Lehmann's bounds on three ¹A₁ levels of LiH₃⁴⁺ (triangle with a tail, R = 1.5 bohr)

Two electrons move in the continuum around fixed nuclei: H(1), H(2) and Li form an equilateral triangle of side R, and H(3) is a distance R beyond Li, on the line from the triangle's centre, where R = 1.5. In atomic units Ĥ = h₁ + h₂ + 1/r₁₂, with h = −∇²/2 − 1/r_H(1) − 1/r_H(2) − 3/r_Li − 1/r_H(3). Energies omit the nuclear repulsion, 1/1.5 + 3·3/1.5 + 2·1/2.898 ≈ 7.357. The point group is C2v, with H(1) at (0, 0.75, −1.12), H(2) at (0, −0.75, −1.12), Li at (0, 0, 0.18) and H(3) at (0, 0, 1.68). In the sector ¹A₁ (totally symmetric), the levels are E₀ ≤ E₁ ≤ …, with each multiplet counted once. Enclose the lowest few together.

Energy bounds are rounded outwards (lower ones and ρ down, upper ones up), and certified gaps are rounded up. Heights above E₀ and their percentages come from the printed bounds.

The states of h below −0.84 are counted by the eigenvalues above 1 of its Birman–Schwinger kernel. Expanding that in 2024 Sturmians, with a bound on the rest, shows that eigenvalue number 31 is at most 0.962, so there are only 30: 13×a₁ + 7×b₂ + 7×b₁ + 3×a₂. Gaussian orbitals |i⟩ approximate those, and 2×b₂ + 3×a₁ + b₁ more allow for correlation. Bounds on their residuals prove h ≥ Σ eᵢ|i⟩⟨i| − 0.84(1 − P), where P projects on all 36. These are the main ones used below, with their radius about the centre of charge, their mean inverse distance from each kind of centre (which shows where they sit) and their e:

orbital | √⟨r²⟩ | ⟨1/r_H(1)⟩ | ⟨1/r_Li⟩ | ⟨1/r_H(3)⟩ | e
1a₁ | 0.602 | 0.68 | 2.99 | 0.66 | −6.509
2a₁ | 1.40 | 1.04 | 0.89 | 0.52 | −3.469
3a₁ | 1.75 | 0.47 | 0.92 | 1.16 | −2.905
4a₁ | 2.0 | 0.55 | 0.63 | 0.60 | −1.995
5a₁ | 2.6 | 0.56 | 0.57 | 0.42 | −1.728
6a₁ | 2.3 | 0.49 | 0.52 | 0.39 | −1.658
7a₁ | 3.3 | 0.32 | 0.51 | 0.49 | −1.456

Without repulsion a configuration has its bare energy, the sum of its e. A state with an electron outside P is only known to lie above −6.509 − 0.84 = −7.349, a ceiling on every bound from these orbitals. Bazley's projection restores part of the repulsion: by Cauchy–Schwarz, 1/r₁₂ is at least the operator that is (Q r₁₂ Q)⁻¹ on a set Q of configurations and 0 elsewhere, so that replacement lowers every level.

Alone in Q, a configuration is lifted by 1/⟨r₁₂⟩, which is less than its true ⟨1/r₁₂⟩, while the others stay at their bare energies. The lowest few are:

sector | configuration | bare | ⟨r₁₂⟩ | bare + 1/⟨r₁₂⟩ | ⟨1/r₁₂⟩
¹A₁ | (1a₁)² | −6.509 − 6.509 = −13.018 | 0.7321 | −11.65 | 1.87
¹A₁ | 1a₁ 2a₁ | −6.509 − 3.469 = −9.978 | 1.425 | −9.28 | 0.912
¹A₁ | 1a₁ 3a₁ | −6.509 − 2.905 = −9.414 | 1.618 | −8.80 | 0.864
¹A₁ | 1a₁ 4a₁ | −6.509 − 1.995 = −8.504 | 1.986 | −8.00 | 0.614
¹A₁ | 1a₁ 5a₁ | −6.509 − 1.728 = −8.237 | 2.526 | −7.84 | 0.582
¹A₁ | 1a₁ 6a₁ | −6.509 − 1.658 = −8.167 | 2.261 | −7.72 | 0.518
¹A₁ | 1a₁ 7a₁ | −6.509 − 1.456 = −7.965 | 3.042 | −7.64 | 0.478

That projection supplies a ρ ≤ Eₙ. Take the lowest n Ritz functions ψ of K correlated Gaussians, with upper bounds λ and residuals r = (Ĥ − λ)ψ. If their matrix of (Ĥ − x)(Ĥ − ρ) has k negative eigenvalues, then at least k levels lie between x and ρ, so Eₙ₋ₖ > x. That is Lehmann's bound. Even with half its kinetic energy, h is certified to stay above −12. So with T the electrons' kinetic energy and any s > 0, Ĥ + c ≥ (T + s)/2 for c = 24 + s/2. Dividing the product by Ĥ + c gives a weighted bound, in which (ρ + c)μ takes the place of ‖r‖² when x is near λ, for a certified μ ≥ 2⟨r|(T + s)⁻¹|r⟩. For comparison, "one by one" estimates the gap from applying that to single functions from the top down, each taking as its ρ the better of the result for the level above and Bazley's bound on it.

¹A₁ has 16·17/2 (a₁⊗a₁) + 9·10/2 (b₂⊗b₂) + 8·9/2 (b₁⊗b₁) + 3·4/2 (a₂⊗a₂) = 223 configurations. With Q made from the lowest orbitals:

orbitals | size of Q | E₀ ≥ | E₁ ≥ | E₂ ≥ | E₃ ≥
1 | 1 | −11.653 | −9.978 | −9.414 | −8.504
2 | 3 | −11.637 | −9.414 | −9.260 | −8.504
3 | 4 | −11.634 | −9.414 | −9.258 | −8.504
4 | 7 | −11.595 | −9.258 | −8.750 | −8.504
6 | 10 | −11.592 | −9.256 | −8.749 | −8.504
9 | 21 | −11.582 | −9.222 | −8.746 | −8.167
13 | 34 | −11.578 | −9.221 | −8.746 | −7.991
30 | 153 | −11.558 | −9.210 | −8.712 | −7.976
33 | 190 | −11.541 | −9.188 | −8.707 | −7.966
36 | 223 | −11.443 | −9.180 | −8.659 | −7.960

Take n = 3, ρ = −7.96, s = 5 and c = 26.5. In brackets is each Ritz value's gap to its weighted lower bound, with both rounded outwards:

K | λ₀ | λ₁ | λ₂ | seconds
12 | −11.249 (0.805) | −9.058 (2.730) | −8.518 (2.283) | 0.7
24 | −11.293 (0.116) | −9.114 (0.692) | −8.586 (1.023) | 1.5
48 | −11.300 (0.023) | −9.128 (0.119) | −8.607 (0.227) | 3.9
96 | −11.3018 (0.0035) | −9.131 (0.016) | −8.610 (0.034) | 12
192 | −11.30210 (0.00035) | −9.1315 (0.0020) | −8.6114 (0.0038) | 43
384 | −11.302121 (0.000056) | −9.13163 (0.00024) | −8.61149 (0.00054) | 180

At K = 384, the certified gaps compare with the estimates from the matrix's diagonal alone:

level | ‖r‖²/(ρ − λ) | unweighted gap | μ(ρ + c)/(ρ − λ) | weighted gap | one by one
E₀ | 0.681/3.342121 ≈ 0.20 | 0.21 | 1.01×10⁻⁵·18.54/3.342121 ≈ 5.6×10⁻⁵ | 0.000056 | 8.1×10⁻⁵
E₁ | 0.479/1.17163 ≈ 0.41 | 0.42 | 1.49×10⁻⁵·18.54/1.17163 ≈ 0.00024 | 0.00024 | 0.00051
E₂ | 0.538/0.65149 ≈ 0.83 | 0.82 | 1.85×10⁻⁵·18.54/0.65149 ≈ 0.00053 | 0.00054 | 0.00053

level | leading configurations (uncertified) | best enclosure | height above E₀
E₀ | (1a₁)² 96% | [−11.302177, −11.302121] | —
E₁ | 1a₁ 2a₁ 95% | [−9.13187, −9.13163] | [2.170251, 2.170547] (±0.0068%)
E₂ | 1a₁ 3a₁ 93% | [−8.61203, −8.61149] | [2.690091, 2.690687] (±0.011%)